Weighted Anderson clusters for the spin-½ Heisenberg comb on a J₁–J₂ backbone

Each cell n ∈ ℤ has spins aₙ and bₙ of length ½ (ħ = 1), and

H = Σₙ [aₙ·aₙ₊₁ + 2 aₙ·bₙ − 0.5 aₙ·aₙ₊₂].

Bound the ground-state energy per cell, e, by sharing each coupling among its copies in a finite cluster, equally and then optimally.

Gaps and percentage ranges come from the printed, rounded bounds, and the ranges are rounded outwards (lower ends down, upper ends up).

If the translates of K add up to H, then e is at least K's lowest level. All bounds are verified and rounded outwards. On the consecutive sites a₁, b₁, a₂, b₂, a₃ (written a₁…a₃), equal shares give

K = (1/2) (a₁·a₂ + a₂·a₃) + a₁·b₁ + a₂·b₂ − (1/2) a₁·a₃.

The sectors of K begin at −1.639 for total spin ½ (5 multiplets), −0.819 for 3/2 (4) and 0.625 for 5/2 (1). So e ≥ −1.639.

The lowest multiplet has ⟨a₁·a₂⟩ = −0.15 and ⟨a₂·a₃⟩ = −0.27; ⟨a₁·b₁⟩ = −0.698 and ⟨a₂·b₂⟩ = −0.652. To first order, moving part of a positive coupling to a copy with a higher mean raises the level. Optimizing and rounding gives

K = 0.75 a₁·a₂ + 0.25 a₂·a₃ + a₁·b₁ + a₂·b₂ − 0.5 a₁·a₃.

The sectors of K begin at −1.6273 for total spin ½, −0.888 for 3/2 and 0.625 for 5/2. So e ≥ −1.628. This cluster's −1.627 in the table below uses the shares before rounding.

Matrix-product states of bond dimension χ give e ≤ −1.519 (χ = 2), −1.564 (χ = 4), −1.5726 (χ = 8) and −1.5727 (χ = 16 to 48). For 12 of the 19 clusters tried, picked by their results, the table has the lower bound with equal shares, that level's total spin, and the bound with optimized shares. A gap is the distance to −1.5727 as a fraction of |e| ≈ 1.5727.

cluster | spins | states | equal shares | total spin | gap | optimized | gap | time
a₁…a₃ | 5 | 32 | −1.639 | ½ | 4.2% | −1.627 | 3.5% | 0.02 s
a₁…b₃ | 6 | 64 | −1.629 | 0 | 3.6% | −1.625 | 3.3% | 0.02 s
a₁…a₄ | 7 | 128 | −1.613 | ½ | 2.6% | −1.594 | 1.4% | 0.03 s
a₁…b₄ | 8 | 256 | −1.608 | 0 | 2.2% | −1.593 | 1.3% | 0.1 s
a₁…a₅ | 9 | 512 | −1.601 | ½ | 1.8% | −1.5806 | 0.50% | 0.2 s
a₁…b₅ | 10 | 1024 | −1.599 | 0 | 1.7% | −1.5805 | 0.50% | 0.5 s
a₁…a₆ | 11 | 2048 | −1.595 | ½ | 1.4% | −1.5768 | 0.26% | 0.5 s
a₁…b₆ | 12 | 4096 | −1.593 | 0 | 1.3% | −1.5768 | 0.26% | 2 s
a₁…a₇ | 13 | 8192 | −1.591 | ½ | 1.2% | −1.5748 | 0.13% | 3 s
b₁…b₇ | 13 | 8192 | −1.593 | ½ | 1.3% | −1.5768 | 0.26% | 6 s
a₁…b₇ | 14 | 16384 | −1.590 | 0 | 1.1% | −1.5748 (unconverged) | 0.13% | 13 s
b₁…a₈ | 14 | 16384 | −1.591 | degenerate | 1.2% | −1.5748 | 0.13% | 10 s

So −1.5748 ≤ e ≤ −1.5727. The lower bound comes from the row a₁…a₇, by a separate certificate that is not printed. Optimized, a₁…a₅ already beats the −1.590 of 14 spins with equal shares. The cluster b₁…b₇, which cuts a₁·a₂, a₁·b₁, a₀·a₂, a₁·a₃ on the left and a₇·a₈, a₆·a₈, a₇·a₉ on the right, leaves an optimized gap of 0.0041, which is 2.0 times the 0.0021 of a₁…a₇, which cuts a₀·a₁, a₋₁·a₁, a₀·a₂ on the left and a₇·a₈, a₇·b₇, a₆·a₈, a₇·a₉ on the right. On a₁…a₆ optimizing gains 0.0182. With the rest kept equal, reweighting aₙ·aₙ₊₁ alone recovers 38% of the unrounded gain; aₙ·bₙ alone, 48%; aₙ·aₙ₊₂ alone, 17% (separate gains need not add up).

On a₁…a₇, the rounded shares below, listed from left to right, prove e ≥ −1.5749. This cluster's −1.5748 in the table above uses the shares before rounding. At the optimum, some state of the lowest level gives all copies of a term one mean. The means are uncertified.

term | copies' means at equal shares | new shares | common mean at the optimum | trial state
aₙ·aₙ₊₁ | −0.12, −0.13, −0.13, −0.13, −0.15, −0.27 | 0.01, 0.19, 0.31, 0.3, 0.19, 0 | −0.132 | −0.127
aₙ·bₙ | −0.73, −0.71, −0.70, −0.70, −0.69, −0.65 | 0.01, 0.06, 0.71, 0.47, 0.69, 0.06 | −0.704 | −0.707
aₙ·aₙ₊₂ | 0.07, 0.07, 0.07, 0.07, 0.13 | −0.1, −0.05, −0.2, −0.05, −0.1 | 0.068 | 0.062

The classical energy is −0.875, so fluctuations deepen it by 79.7 to 80.0%. Linear spin-wave theory gives −1.3142, above [−1.5748, −1.5727].

With coupling J on aₙ·aₙ₊₂, the cluster a₁…a₃ has these rounded best shares. The upper bounds use χ ≤ 16.

J | equal-share bound | shares of aₙ·aₙ₊₁ | aₙ·bₙ | e ≥ | e ≤
−0.25 | −1.606 | 0.6, 0.4 | 0.7, 1.3 | −1.591 | −1.559
−0.75 | −1.681 | 0.75, 0.25 | 1.125, 0.875 | −1.668 | −1.590
−1 | −1.727 | 0.75, 0.25 | 1.25, 0.75 | −1.714 | −1.612
−1.5 | −1.830 | 0.9, 0.1 | 1.3, 0.7 | −1.813 | −1.667